Chiral Rabi model with a Kerr term: lowest level of a sector

A doublet (σz = ±1, σ₊ = σ₋† = |↑⟩⟨↓|) couples to untruncated oscillators a and b. In units of a's quantum,
H = a†a + 2b†b + 1.5σz + 0.25a†²a² + 0.6(aσ₊ + a†σ₋) + 0.6(b†σ₊ + bσ₋).
Enclose the lowest energy E among the states that H connects to |0,0,↓⟩ (no quanta in a, none in b).

Bounds are rounded outwards (lower ones down, upper ones up). Gaps, misses and percentage errors come from the printed numbers.

aσ₊ annihilates |0,0,↓⟩, and b†σ₊ and a†σ₋ alternately generate |0,0,↓⟩, |0,1,↑⟩, |1,1,↓⟩, |1,2,↑⟩, |2,2,↓⟩, …. In this chain d(n) = ⟨n|H|n⟩ and β(n) = ⟨n−1|H|n⟩², counting sites from 0.
|j,j,↓⟩: d(2j) = j + 2j − 1.5 + 0.25j(j−1) = 0.25j² + 2.75j − 1.5, β(2j) = 0.36j.
|j,j+1,↑⟩: d(2j+1) = j + 2(j+1) + 1.5 + 0.25j(j−1) = 0.25j² + 2.75j + 3.5, β(2j+1) = 0.36(j+1).
Thus d = −1.5, 3.5, 1.5, 6.5, 5, 10, 9, 14, … and β = 0, 0.36, 0.36, 0.72, 0.72, 1.08, 1.08, 1.44, ….

For any weight q > 0, a link can lower the energy by at most qψ(n)² + (β/q)ψ(n−1)², by a completed square. So H ≥ diag R, with R(n) = d(n) − q(n) − β(n+1)/q(n+1) and q(0) = 0. The weights q(2j) = j and q(2j+1) = 3.2(j+1) give
R(2j) = 0.25j² + 2.75j − 1.5 − j − 0.1125 = 0.25j² + 1.75j − 1.6125,
R(2j+1) = 0.25j² + 2.75j + 3.5 − 3.2(j+1) − 0.36 = 0.25j² − 0.45j − 0.06.
So R = −1.6125, −0.06, 0.3875, −0.26, 2.8875, … and E ≥ R(0) = −1.6125.

Now keep sites 0 to 3 exact. For the tail, q(2j) = 2.5j and q(2j+1) = 2.5(j+1) give
R(2j) = 0.25j² + 2.75j − 1.5 − 2.5j − 0.144 = 0.25j² + 0.25j − 1.644,
R(2j+1) = 0.25j² + 2.75j + 3.5 − 2.5(j+1) − 0.144 = 0.25j² + 0.25j + 0.856.
Beyond site 3, R(n) ≥ R(4) = −0.144 ≥ x = −1.5728, so there the pivots of H − x, eliminated inwards by p(n) = d(n) − x − β(n+1)/p(n+1), are at least q(n). From q(4) = 5, rounding down:
p(3): 8.0728 − 0.72/5 → 7.9288
p(2): 3.0728 − 0.72/7.9288 → 2.9819
p(1): 5.0728 − 0.36/2.9819 → 4.952
p(0): 0.0728 − 0.36/4.952 → 0.0001
All are positive, so E ≥ −1.5728. The state ψ = (50, −6, 1) has Σψ² = 2537 and Σdψ² = −3750 + 126 + 1.5 = −3622.5, and the links subtract 2(300√0.36 + 6√0.36) ≥ 367.2, so ⟨H⟩ ≤ (−3622.5 − 367.2)/2537 ≤ −1.5726.

The coupling lowers the level by S = d(0) − E ≈ 0.0727. Each row is a separate certificate, whose pivots keep more digits than the worked ones.
last site kept | lower (pivots) | upper (chain cut there) | gap/S | time
1 | −1.5731 | −1.5709 | 0.030 | 4 ms
2 | −1.572731 | −1.572646 | 0.0012 | 3 ms
3 | −1.57269835 | −1.57269739 | 1.3e-5 | 4 ms
4 | −1.572698134 | −1.572698117 | 2.3e-7 | 4 ms

The bound −1.6125 misses by 55% of S, of which 59% is ⟨R⟩ − R(0) and 41% the dropped squares. Uncertified, ⟨a†a⟩ ≈ 5.92e-4, ⟨b†b⟩ ≈ 0.0151 and ⟨σz⟩ ≈ −0.971.

Second-order perturbation theory about site 0 gives −1.5 − 0.36/5 ≈ −1.5720000, which is too high by 0.96% of S. Fourth order adds (0.36/5²)(0.36/5 − 0.36/3) ≈ −0.0006912, and the sum, −1.5726912, is too high by 0.0095% of S.

With the couplings scaled by λ, new round weights, and the miss and S taken from each row's upper bound:
λ | bound from the least R | E | its miss/S
0.25 | −1.50750 | [−1.50451, −1.50450] | 67%
0.5 | −1.5300 | [−1.5181, −1.5180] | 67%
1.5 | −1.770 | [−1.666, −1.665] | 64%
2 | −1.950 | [−1.800, −1.799] | 51%
3 | −2.400 | [−2.208, −2.207] | 27%